A particle in a convex octagon

The vertices are A(0, 0), B(5, 0), C(9, 1), D(10, 4), E(9, 5), F(5, 6), G(1, 6) and H(0, 5). Bound the lowest eigenvalue λ of the continuum −∇² with hard walls.

Bounds are rounded outwards (lower ones down, upper ones up), and mean energies are rounded up. Gaps and errors come from the printed bounds.

Each side has a linear function d that vanishes on it, and a point's distance from it is d/|∇d|.

side | function | length | value at (4, 3) | length/distance
AB | d₁ = y | 5 | 3 | 5/3
BC | d₂ = 4y + 5 − x | √17 | 13 | 17/13
CD | d₃ = y + 26 − 3x | √10 | 17 | 10/17
DE | d₄ = 14 − x − y | √2 | 7 | 2/7
EF | d₅ = 29 − x − 4y | √17 | 13 | 17/13
FG | d₆ = 6 − y | 4 | 3 | 4/3
GH | d₇ = x + 5 − y | √2 | 6 | 1/3
HA | d₈ = x | 5 | 4 | 5/4

The area is S = 51.5, the perimeter P = 28.237, and the last column adds up to Q = 8.0727. As d₁ + d₆ = 6, the inradius is R ≤ 6/(1 + 1) ≤ 3.000. With j = 2.4048255… the first zero of J₀, the classical inequalities for convex regions give:

name | inequality | bound
Hersch | λ ≥ (π/2R)² | 0.2741
Makai | λ ≥ (πP/4S)² | 0.1854
Faber–Krahn | λ ≥ πj²/S | 0.3527
Pólya–Szegő | λ ≤ j²Q/2S | 0.4533
Pólya | λ ≤ (πP/2S)² | 0.7418

Next, |∇ψ|² = (∂yψ)² + (∂xψ)². The longest chords in these directions are 6×(0, 1) (between G and (1, 0)) and 10×(1, 0) (between D and (0, 4)). On a chord t×v, the squared derivative along v costs at least π²/t², so λ ≥ π²(1/36 + 1/100) ≥ 0.3728.

Barta's bound is the infimum of −∇²φ/φ for a positive φ. With φ = d₁^0.9 d₂^0.1 d₃^0.9 d₄^0.3 d₅^0.1 d₆^0.9 d₇^0.1 d₈^0.9 that ratio is

0.09/d₁² + 1.53/d₂² + 0.9/d₃² + 0.42/d₄² + 1.53/d₅² + 0.09/d₆² + 0.18/d₇² + 0.09/d₈² − 0.72/(d₁d₂) − 1.62/(d₁d₃) + 0.54/(d₁d₄) + 0.72/(d₁d₅) + 1.62/(d₁d₆) + 0.18/(d₁d₇) − 1.26/(d₂d₃) + 0.18/(d₂d₄) + 0.3/(d₂d₅) + 0.72/(d₂d₆) + 0.1/(d₂d₇) + 0.18/(d₂d₈) − 1.08/(d₃d₄) + 0.18/(d₃d₅) + 1.62/(d₃d₆) + 0.72/(d₃d₇) + 4.86/(d₃d₈) − 0.3/(d₄d₅) − 0.54/(d₄d₆) + 0.54/(d₄d₈) − 0.72/(d₅d₆) − 0.06/(d₅d₇) + 0.18/(d₅d₈) − 0.18/(d₆d₇) − 0.18/(d₇d₈).

Exact Bernstein coefficients on 17 triangles show it to be at least 0.321. At (4.8, 3), where d = (3, 12.2, 14.6, 6.2, 12.2, 3, 6.8, 4.8), it is 0.3218. This bound is below Faber–Krahn's.

Crouzeix–Raviart elements prove λ₂ ≥ 0.778, so Temple's bound is mean − variance/(0.778 − mean). The trial states are d₁d₂d₃d₄d₅d₆d₇d₈ times a polynomial. The mean energy and variance below belong to the polynomial that is best for Temple, and Rayleigh's upper bound has its own.

degree | terms | mean | variance | Temple | Rayleigh | gap/Rayleigh | time
0 | 1 | 0.5094 | 0.240 | no bound | 0.5094 | – | 10 ms
1 | 3 | 0.4929 | 0.214 | no bound | 0.4833 | – | 10 ms
2 | 6 | 0.4687 | 0.182 | no bound | 0.4409 | – | 10 ms
4 | 15 | 0.4723 | 0.150 | no bound | 0.4244 | – | 20 ms
6 | 28 | 0.4791 | 0.12275 | 0.0684 | 0.4191 | 84% | 40 ms
8 | 45 | 0.4875 | 0.1009 | 0.1401 | 0.4172 | 66% | 70 ms

Lehmann–Goerisch with 1156 quintic finite-element functions gives 0.4154170 ≤ λ ≤ 0.4154175. Measured from the latter, Temple's error at degree 8 is about 150 times Rayleigh's. At F, with 166.0°, ψ grows as r^1.08, but these polynomials as r².